13 repelling beads joined by 18 springs

Classical beads a to m move in a plane. Each of the springs ab, bc, bf, bi, cd, ck, de, dk, ef, ei, em, fg, fl, gh, gk, hi, hk, ij has the energy r²/2, and each of the 78 pairs of beads adds −ln r, r being their distance. Springs can cross. Enclose the lowest energy E₀.

Bounds are rounded outwards (lower ones down, upper ones up), the best c down, and energies in other dimensions up. Unless stated otherwise, gaps come from the printed bounds.

For any w > 0, −ln r ≥ m(w) − wr²/2 with m = (1 + ln w)/2, and equality at w = 1/r². Giving each pair a weight w leaves Σ m(w) plus a quadratic form in the positions, with the matrix Ω = L − L(w), where L is the springs' graph Laplacian and L(w) that of the weights. So Ω ⪰ 0 proves E₀ ≥ Σ m(w).

Equal weights. The degrees are 1, 4, 3, 3, 4, 4, 3, 3, 4, 1, 4, 1, 1, and det(λ − L) = λ(λ³ − 9λ² + 18λ − 9)(λ³ − 9λ² + 22λ − 11)²(λ³ − 9λ² + 22λ − 13). Its lowest nonzero root, 0.6699, must cover the eigenvalue 13w of L(w), so w = 0.05153 (rounded down) and E₀ ≥ −76.66.

Paths. There are 18, 34, 24, 2 pairs at graph distances D = 1, 2, 3, 4. Try w = c/D². By Cauchy–Schwarz a pair's r² is at most D times the sum of r² along a shortest path, so it loads each spring there by c/D, shared equally among such paths. The loads, divided by c, are
bf bi ef ei: 1 + 5/2 + 5/3 + 1/4 = 5.4167
ab em fl ij: 1 + 3/2 + 7/3 + 1/4 = 5.0833
bc de fg hi: 1 + 5/2 + 4/3 = 4.8333
ck dk gk hk: 1 + 3/2 + 1/3 = 2.8333
cd gh: 1 + 2/2 + 2/3 = 2.6667
Loads up to 1 keep Ω ⪰ 0, so c ≈ 0.1846. The unrounded c gives m ≈ −0.3447, −1.0379, −1.4434, −1.7310 and E₀ ≥ −79.60. Testing Ω directly allows c = 0.2755, for −63.99.

Free weights. E is convex in the Gram matrix of the beads, so its minimum in 12 dimensions is easy to find, and its unrounded distances give the best w, here rounded down.
pairs | D | r | w | m | r in 2D
ab em fl ij | 1 | 2.353 | 0.18 | −0.3574 | 2.38–2.44
bc de fg hi | 1 | 2.189 | 0.208 | −0.2851 | 1.87–2.82
bf bi ef ei | 1 | 2.356 | 0.18 | −0.3574 | 1.60–3.46
cd gh | 1 | 1.478 | 0.458 | 0.1096 | 1.24
ck dk gk hk | 1 | 1.590 | 0.395 | 0.0356 | 1.34–1.61
ac dm gl hj | 2 | 3.991 | 0.0627 | −0.8847 | 3.24–5.20
af ai bj bl ej el fm im | 2 | 4.324 | 0.0534 | −0.9650 | 3.45–5.90
bd ce fh gi | 2 | 3.037 | 0.108 | −0.6128 | 1.59–3.99
be fi | 2 | 2.999 | 0.111 | −0.5991 | 2.88
bg bh cf ci df di eg eh | 2 | 3.088 | 0.104 | −0.6317 | 2.47–3.77
bk ek fk ik | 2 | 3.051 | 0.107 | −0.6175 | 2.87–3.75
cg ch dg dh | 2 | 2.674 | 0.139 | −0.4866 | 1.16–3.10
ad cm gj hl | 3 | 5.133 | 0.0379 | −1.1364 | 3.77–6.36
ae bm fj il | 3 | 5.166 | 0.0374 | −1.1430 | 5.05–5.14
ag ah cj cl dj dl gm hm | 3 | 5.229 | 0.0365 | −1.1552 | 4.75–6.03
aj al jm lm | 3 | 5.588 | 0.032 | −1.2210 | 3.90–8.34
ak jk kl km | 3 | 5.153 | 0.0376 | −1.1404 | 4.78–6.07
am jl | 4 | 7.053 | 0.0201 | −1.4535 | 7.01
Ω has the diagonal 0.381, 2.574, 1.171, 1.171, 2.574, 2.574, 1.171, 1.171, 2.574, 0.381, 1.842, 0.381, 0.381, and exact elimination finds only the positive pivots 0.381, 0.807, 0.626, 0.875, 1.89, 1.46, 0.810, 0.153, 0.358, 0.002, 0.003, 0.001. So E₀ ≥ −58.73. Weights of 14 digits (0.02 s) give −58.63, and with the best of 150 descents in 2D,
−58.63 ≤ E₀ ≤ −54.48.

Relative to the spring energy, which the virial theorem fixes at 39, the gap is 57% with equal weights, 64% with paths, 24% with the best c and 11% with free weights. The relaxed optimum spans 4 dimensions (numerically), with Σx² = 30.5, 30.5, 21.8, 13.5 along its principal axes. The trial has Σx² = 55.2, 42.0. Of the gap, from unrounded values, 2.1% is the quadratic form Ω, and the tangents lose 97.9%, led by the rows of bd (18.2%), bf (12.4%) and cg (12.2%). The best energies found in 1D (−31.77) and in 3D (−57.20) obey the same bound.